Sharing the field among bonds: the XYZ model in a field on a square

Each site has a spin ½ with Pauli matrices X, Y, Z, and a string is a product of these. Enclose the lowest eigenvalue E₀ of
  (a) H = −5X₁X₂ − 2Y₁Y₂ − Z₁Z₂ − 5X₁X₄ − 2Y₁Y₄ − Z₁Z₄ − 5X₂X₃ − 2Y₂Y₃ − Z₂Z₃ − 5X₃X₄ − 2Y₃Y₄ − Z₃Z₄ − 4Z₁ − 4Z₂ − 4Z₃ − 4Z₄
  (b) H = 2X₁X₂ − Y₁Y₂ + 2Z₁Z₂ + 2X₁X₄ − Y₁Y₄ + Z₁Z₄ + 3X₂X₃ − Y₂Y₃ + Z₂Z₃ + 2X₃X₄ − Y₃Y₄ + 2Z₃Z₄ − 4Z₁ − 6Z₂ − 6Z₃ − 4Z₄
  (c) H = −2X₁X₂ + Y₁Y₂ + Z₁Z₂ − 2X₁X₄ + Y₁Y₄ + Z₁Z₄ − 2X₂X₃ + Y₂Y₃ + Z₂Z₃ − 2X₃X₄ + Y₃Y₄ + Z₃Z₄ − 6Z₁ − 6Z₂ − 6Z₃ − 6Z₄

Bounds are rounded outwards (lower ones down, upper ones up). Percentages come from the rounded numbers as printed.

(a) Giving each term its own lowest eigenvalue, E₀ ≥ −48. On one bond, ZZ = q = ±1 is conserved, so YY = −qXX and the second Z is q times the first. That leaves two anticommuting strings, so xXX + yYY + zZZ with fields −b and −b′ has the lowest level qz − √((x − qy)² + (b + qb′)²), listed below for q = 1 and then −1. Each site's field may be divided among its bonds so as to raise the total. Split H into the left sides of
  −5X₁X₂ − 2Y₁Y₂ − Z₁Z₂ − 2Z₁ − 2Z₂ ≥ min(−1 − √(3² + 4²), 1 − √(7² + 0²)) = −6
  −5X₁X₄ − 2Y₁Y₄ − Z₁Z₄ − 2Z₁ − 2Z₄ ≥ −6
  −5X₂X₃ − 2Y₂Y₃ − Z₂Z₃ − 2Z₂ − 2Z₃ ≥ −6
  −5X₃X₄ − 2Y₃Y₄ − Z₃Z₄ − 2Z₃ − 2Z₄ ≥ −6
So E₀ ≥ −24.

Both values of q tie on every bond, as these fields are tuned to make a product state exact. With ⟨Z⟩ = 1/2 and ⟨X⟩ = √3/2 on every site, ⟨H⟩ = −20·(3/4) − 4·(1/4) − 16·(1/2) = −24. The bounds meet, so E₀ = −24.

(b) Term by term, E₀ ≥ −39. Split H into the left sides of
  2X₁X₂ − Y₁Y₂ + 2Z₁Z₂ − 2Z₁ − (5/2)Z₂ ≥ min(2 − √(3² + (9/2)²), −2 − √(1² + (1/2)²)) = 2 − 3√13/2
  2X₁X₄ − Y₁Y₄ + Z₁Z₄ − 2Z₁ − 2Z₄ ≥ min(1 − √(3² + 4²), −1 − √(1² + 0²)) = −4
  3X₂X₃ − Y₂Y₃ + Z₂Z₃ − (7/2)Z₂ − 3Z₃ ≥ min(1 − √(4² + (13/2)²), −1 − √(2² + (1/2)²)) = 1 − √233/2
  2X₃X₄ − Y₃Y₄ + 2Z₃Z₄ − 3Z₃ − 2Z₄ ≥ min(2 − √(3² + 5²), −2 − √(1² + 1²)) = 2 − √34
So E₀ ≥ 1 − 3√13/2 − √34 − √233/2 ≥ −17.8715.

For an upper bound, start from the state with Z₁ = Z₂ = Z₃ = Z₄ = 1. With c = cos θ and s = sin θ, U = exp(iθG/2) has U†PU = cP + i·sPG if P anticommutes with G. Apply U in turn for
  G = Y₁X₄, c₁ = 4/5, s₁ = 3/5
  G = Y₂X₃, c₂ = 12/13, s₂ = 5/13
  G = X₁Y₂, c₃ = 24/25, s₃ = 7/25
  G = Y₃X₄, c₄ = 12/13, s₄ = 5/13
Only products of the fixed strings have nonzero means in the starting state, so ⟨X₁X₂⟩ = −c₂s₃ = −84/325, ⟨Y₁Y₂⟩ = c₁s₃ = 28/125, ⟨Z₁Z₂⟩ = ⟨Z₃Z₄⟩ = c₁c₂ = 48/65, ⟨X₁X₄⟩ = −s₁ = −3/5, ⟨Y₁Y₄⟩ = s₁c₃c₄ + s₂s₃s₄ = 12107/21125, ⟨Z₁Z₄⟩ = ⟨Z₂Z₃⟩ = c₃c₄ + s₁s₂s₃s₄ = 3849/4225, ⟨X₂X₃⟩ = −s₂c₃c₄ − s₁s₃s₄ = −1713/4225, ⟨Y₂Y₃⟩ = s₂ = 5/13, ⟨X₃X₄⟩ = −c₂s₄ = −60/169, ⟨Y₃Y₄⟩ = c₁s₄ = 4/13, ⟨Z₁⟩ = c₁c₃ = 96/125, ⟨Z₂⟩ = c₂c₃ = 288/325, ⟨Z₃⟩ = c₂c₄ = 144/169, ⟨Z₄⟩ = c₁c₄ = 48/65. This gives ⟨H⟩ = 2·(−84/325) − 28/125 + 2·(48/65) + 2·(−3/5) − 12107/21125 + 3849/4225 + 3·(−1713/4225) − 5/13 + 3849/4225 + 2·(−60/169) − 4/13 + 2·(48/65) − 4·(96/125) − 6·(288/325) − 6·(144/169) − 4·(48/65) ≤ −16.8120.

Hence −17.8715 ≤ E₀ ≤ −16.8120, a gap of 6.3% of the trial energy's depth below the spectrum's mean (at 0). Numerically (uncertified) E₀ ≈ −16.9926, so the lower bound has 83% of the slack.

(c) Term by term, E₀ ≥ −40. Split H into the left sides of
  −2X₁X₂ + Y₁Y₂ + Z₁Z₂ − 3Z₁ − 3Z₂ ≥ min(1 − √(3² + 6²), −1 − √(1² + 0²)) = 1 − 3√5
  −2X₁X₄ + Y₁Y₄ + Z₁Z₄ − 3Z₁ − 3Z₄ ≥ 1 − 3√5
  −2X₂X₃ + Y₂Y₃ + Z₂Z₃ − 3Z₂ − 3Z₃ ≥ 1 − 3√5
  −2X₃X₄ + Y₃Y₄ + Z₃Z₄ − 3Z₃ − 3Z₄ ≥ 1 − 3√5
So E₀ ≥ 4 − 12√5 ≥ −22.8329.

For an upper bound, start from the state with Z₁ = Z₂ = Z₃ = Z₄ = 1. Apply U in turn for
  G = Y₃X₄, c₁ = 24/25, s₁ = −7/25
  G = X₁Y₂, c₂ = 24/25, s₂ = −7/25
  G = X₂Y₃, c₃ = 24/25, s₃ = −7/25
  G = X₁Y₄, c₄ = 24/25, s₄ = −7/25
Then ⟨X₁X₂⟩ = −s₂ = 7/25, ⟨Y₁Y₂⟩ = s₂c₃c₄ + s₁s₃s₄ = −7/25, ⟨Z₁Z₂⟩ = ⟨Z₃Z₄⟩ = c₃c₄ + s₁s₂s₃s₄ = 362401/390625, ⟨X₁X₄⟩ = −c₁s₄ = 168/625, ⟨Y₁Y₄⟩ = c₂s₄ = −168/625, ⟨Z₁Z₄⟩ = ⟨Z₂Z₃⟩ = c₁c₂ = 576/625, ⟨X₂X₃⟩ = −c₁s₃ = 168/625, ⟨Y₂Y₃⟩ = c₂s₃ = −168/625, ⟨X₃X₄⟩ = −s₁c₃c₄ − s₂s₃s₄ = 7/25, ⟨Y₃Y₄⟩ = s₁ = −7/25, ⟨Z₁⟩ = c₂c₄ = 576/625, ⟨Z₂⟩ = c₂c₃ = 576/625, ⟨Z₃⟩ = c₁c₃ = 576/625, ⟨Z₄⟩ = c₁c₄ = 576/625. This gives ⟨H⟩ = −2·(7/25) − 7/25 + 362401/390625 − 2·(168/625) − 168/625 + 576/625 − 2·(168/625) − 168/625 + 576/625 − 2·(7/25) − 7/25 + 362401/390625 − 6·(576/625) − 6·(576/625) − 6·(576/625) − 6·(576/625) ≤ −21.7125.

Hence −22.8329 ≤ E₀ ≤ −21.7125, a gap of 5.2% of the trial energy's depth below the spectrum's mean (at 0). Numerically E₀ ≈ −21.7497, so the lower bound has 97% of the slack.